CO₃²⁹⁺ as a centred triangle, lowest π state: a lower bound from the local energy of a combination of Slater functions

An electron moves around these fixed nuclei, with positions (x, y, z) in bohr:
  1: charge 6 at (0, 0, 0)
  2: charge 8 at (1, 0, 0)
  3: charge 8 at (−0.5, 0.87, 0)
  4: charge 8 at (−0.5, −0.87, 0)
E is the lowest level that is odd in z. In atomic units, without the constant repulsion between the nuclei, H = −∇²/2 + V, where V is the sum over the nuclei of −(charge)/(distance from the nucleus). The lowest such state is χ = z times a positive function, as it has no nodes beyond those that its symmetry forces. Since ∇²χ = 0, ∇²(χf) = χΔf, where Δf = ∇²f + 2∇χ·∇f/χ.
A variational calculation with many Gaussians gives E ≈ −26.30 (computed). The task is to prove a lower bound without a basis set.

Terms that are alike share a coefficient, and are written as sums:
  Σ is over all the nuclei
  Σ_A is over nucleus 1
  Σ_B is over nuclei 2, 3 and 4
  Σ_K is over the pairs (1, 2), (1, 3) and (1, 4), 1.0 apart
Inside a sum, a is the electron's distance from the first nucleus and b from the second. So |∇a| = 1 and Δa = 4/a, and c = ∇a·∇b is the cosine of the angle between the directions to the two nuclei. Also r² = x² + y² + z².

For a positive function P, which may have cusps but no kink across a surface, the local energy of φ = χP is
  W = Hφ/φ = V − ΔP/(2P).
For any state ψ of this symmetry, integration by parts gives ⟨ψ|H − W|ψ⟩ = ∫|∇ψ − ψ∇φ/φ|²/2 ≥ 0, so E ≥ inf W (Barta's inequality). If P is a linear combination of fixed functions, W ≥ a given bound is one linear constraint on the coefficients for each point, so the best bound comes from linear programs, and needs no integrals. Only a few constraints are active. Adding a multiple of f to P changes W at the rate ((V − W)f − Δf/2)/P. The sum of these rates, weighted by the active constraints' Lagrange multipliers, is the rate at which the best bound starts to change, so it gives the coefficient's sign. The exception is an f that outgrows P far away, as a negative coefficient would then make P negative. Limits are for ε → 0⁺. Where W diverges, the constraint is that its leading coefficient is not negative, and the rates are those of that coefficient. The rates use the printed coefficients. Multipliers and optimized values are only computed. The multipliers add up to 1, apart from those where W diverges, and negligible ones are left out. “Proved” means that P > 0 and W ≥ the bound were verified for all configurations by interval arithmetic on boxes, with 1/r as a coordinate far away, and with each pole bounded through its coefficient. Proved bounds are rounded down, and the gaps and their percentages come from the bounds and E as printed.

Far away, W tends to −k²/2 if P falls off as exp(−kr), so the bound can only approach E if k ≤ √(−2E) ≈ 7.25. Start with equal orbitals on all the nuclei, P = Σ(exp(−6.7a)). At a nucleus, W has a pole with coefficient 13.4/P minus the charge. For one nucleus of each kind:
  nucleus 1: P ≈ 1.004, coefficient 7.347
  nucleus 2: P ≈ 1.001, coefficient 5.387
No pole is negative, and E ≥ −36.2 is proved, which leaves a gap of 9.9 to the computed E. W is lowest at (0.4, 0.7, 0), 0.81 from nucleus 1, which is constraint (1).

Each new term comes from a scan of simple ones, with exponents and constants sized from the variational calculation. Every candidate in turn is added, with all the coefficients roughly optimized, and is set aside if that fails or makes them very large. One of the rest is picked by how close its bound comes to the computed E, with a penalty for a long formula. The other candidates shown are sampled afterwards, favouring those that gain, but leaving out any that beat it or nearly tie. Pairs of the candidates shown are tried too, though some may be skipped. A pair is kept only if it looks clearly better than those tried that include the term picked and have no tiny coefficient. These tries are reported only when they are adopted.

Round 1. About 45 candidates are tried for a term βf, including these:
  f = Σ_K(exp(−6.7b)/(2 + a)), Δf = Σ_K((−26.8/(b(2 + a)) + 44.89/(2 + a) − 4/(a(2 + a)²) + 13.4c/(2 + a)² + 2/(2 + a)³) exp(−6.7b)).
  f = Σ_K((b² − a²) exp(−10b)), Δf = Σ_K((40a²/b − 80b − 100a² + 40ac + 100b²) exp(−10b)).
  f = Σ_B(a exp(−10a)), Δf = Σ_B((4/a − 60 + 100a) exp(−10a)).
  f = Σ_K(ab exp(−3.35a − 3.35b)), Δf = Σ_K((4a/b + 4b/a − 6.7a(3 + c) − 6.7b(3 + c) + 2c + 22.445ab(1 + c)) exp(−3.35a − 3.35b)). It outgrows P far away, so β ≥ 0.
With all the coefficients optimized again:
  f | rate at (1) | best β | bound
  Σ_K(exp(−6.7b)/(2 + a)) | −0.19 | no gain (meaning under about 1% of what is left to gain)
  Σ_K((b² − a²) exp(−10b)) | 0.21 | no gain
  Σ_B(a exp(−10a)) | −0.28 | −3.7 | −35.5
  Σ_K(ab exp(−3.35a − 3.35b)) | 6.4 | 12 | −30.9
Keep Σ_K(ab exp(−3.35a − 3.35b)), so that P = Σ(exp(−6.7a)) + β Σ_K(ab exp(−3.35a − 3.35b)).
With β = 10, E ≥ −31.1 is proved, which leaves a gap of 4.8.
At the optimum, the active constraint is:
  (1) (0.63, 0, 0), 0.37 from nucleus 2: multiplier 1

Round 2. About 45 candidates are tried for a term γf, including these:
  f = Σ_B(a² exp(−10a)), Δf = Σ_B((10 − 80a + 100a²) exp(−10a)).
  f = Σ_K(exp(−1.34a − 5.36b)), Δf = Σ_K((−5.36/a − 21.44/b + 1.7956(17 + 8c)) exp(−1.34a − 5.36b)).
  f = Σ_K((a + b) exp(−3.35a − 3.35b)), Δf = Σ_K((4/a − 13.4(a + b)/a + 4/b − 13.4(a + b)/b − 13.4(1 + c) + 22.445(1 + c)(a + b)) exp(−3.35a − 3.35b)).
  f = Σ_B(a² exp(−20a)), Δf = Σ_B((10 − 160a + 400a²) exp(−20a)).
With all the coefficients optimized again:
  f | rate at (1) | best γ | bound
  Σ_B(a² exp(−10a)) | 0.17 | 2.0 | −30.7
  Σ_K(exp(−1.34a − 5.36b)) | 4.0 | 2.0 | −30.0
  Σ_K((a + b) exp(−3.35a − 3.35b)) | 1.3 | 4.1 | −28.0
  Σ_B(a² exp(−20a)) | −0.013 | −58 | −30.6
Keep Σ_K((a + b) exp(−3.35a − 3.35b)), so that P = Σ(exp(−6.7a)) + β Σ_K(ab exp(−3.35a − 3.35b)) + γ Σ_K((a + b) exp(−3.35a − 3.35b)).
With γ = 4 and β = 6, E ≥ −28.01 is proved, which leaves a gap of 1.7.
At the optimum, the active constraint is:
  (1) (0, 0, 0.44), 0.44 from nucleus 1: multiplier 1

Round 3. So far k = 6.7. Try other values in P = Σ(exp(−ka)) + β Σ_K(ab exp(−0.5ka − 0.5kb)) + γ Σ_K((a + b) exp(−0.5ka − 0.5kb)), optimizing the coefficients for each:
  k = 5.2: −30.79
  k = 5.8: −28.97
  k = 6.3: −27.75
  k = 6.7: −27.99
  k = 6.8: −28.04
  k = 7.2: −28.21
Keep k = 6.3, so that P = Σ(exp(−6.3a)) + β Σ_K(ab exp(−3.15a − 3.15b)) + γ Σ_K((a + b) exp(−3.15a − 3.15b)).
With γ = 8 and β = 0, E ≥ −27.76 is proved, which leaves a gap of 1.5.

Round 4. About 40 candidates are tried for a term δf, including these:
  f = Σ_A(a² exp(−10a)), Δf = Σ_A((10 − 80a + 100a²) exp(−10a)).
  f = Σ_B(exp(−6.3a)), Δf = Σ_B((39.69 − 25.2/a) exp(−6.3a)).
  f = Σ_A(a³ exp(−6.3a)), Δf = Σ_A((18a − 63a² + 39.69a³) exp(−6.3a)). It outgrows P far away, so δ ≥ 0.
  f = Σ_K(exp(−6.3a)/(2 + b)), Δf = Σ_K((−25.2/(a(2 + b)) + 39.69/(2 + b) − 4/(b(2 + b)²) + 12.6c/(2 + b)² + 2/(2 + b)³) exp(−6.3a)).
  f = Σ_K(a exp(−6.3b)), Δf = Σ_K((4/a − 25.2a/b + 39.69a − 12.6c) exp(−6.3b)).
  f = Σ_K(exp(−6.3a)/(0.5 + b)), Δf = Σ_K((−25.2/(a(0.5 + b)) + 39.69/(0.5 + b) − 4/(b(0.5 + b)²) + 12.6c/(0.5 + b)² + 2/(0.5 + b)³) exp(−6.3a)).
With all the coefficients optimized again:
  f | best δ | bound
  Σ_A(a² exp(−10a)) | 15 | −27.44
  Σ_B(exp(−6.3a)) | −0.48 | −27.69
  Σ_A(a³ exp(−6.3a)) | no gain
  Σ_K(exp(−6.3a)/(2 + b)) | 0.89 | −27.72
  Σ_K(a exp(−6.3b)) | −0.46 | −27.72
  Σ_K(exp(−6.3a)/(0.5 + b)) | no gain
Keep Σ_A(a² exp(−10a)), so that P = Σ(exp(−6.3a)) + β Σ_K(ab exp(−3.15a − 3.15b)) + γ Σ_K((a + b) exp(−3.15a − 3.15b)) + δ Σ_A(a² exp(−10a)).
With δ = 15, γ = 10 and β = 0.4, E ≥ −27.47 is proved, which leaves a gap of 1.2.

So far, P = Σ(exp(−6.3a)) + 0.4 Σ_K(ab exp(−3.15a − 3.15b)) + 10 Σ_K((a + b) exp(−3.15a − 3.15b)) + 15 Σ_A(a² exp(−10a))
gives E ≥ −27.47. The gap is 4.4% of the binding energy, −E.

The search went further. Those steps are left out, as each gained little or was not proved, but they did lead to a better bound. The best one proved is E ≥ −27.36, which leaves a gap of 1.1, and comes from
  P = Σ(exp(−6.3a)) + 10 Σ_K((a + b) exp(−3.15a − 3.15b)) + 10 Σ_A(a² exp(−10a)) + z² exp(−6.3√(0.3 + r²))/(0.3 + r²).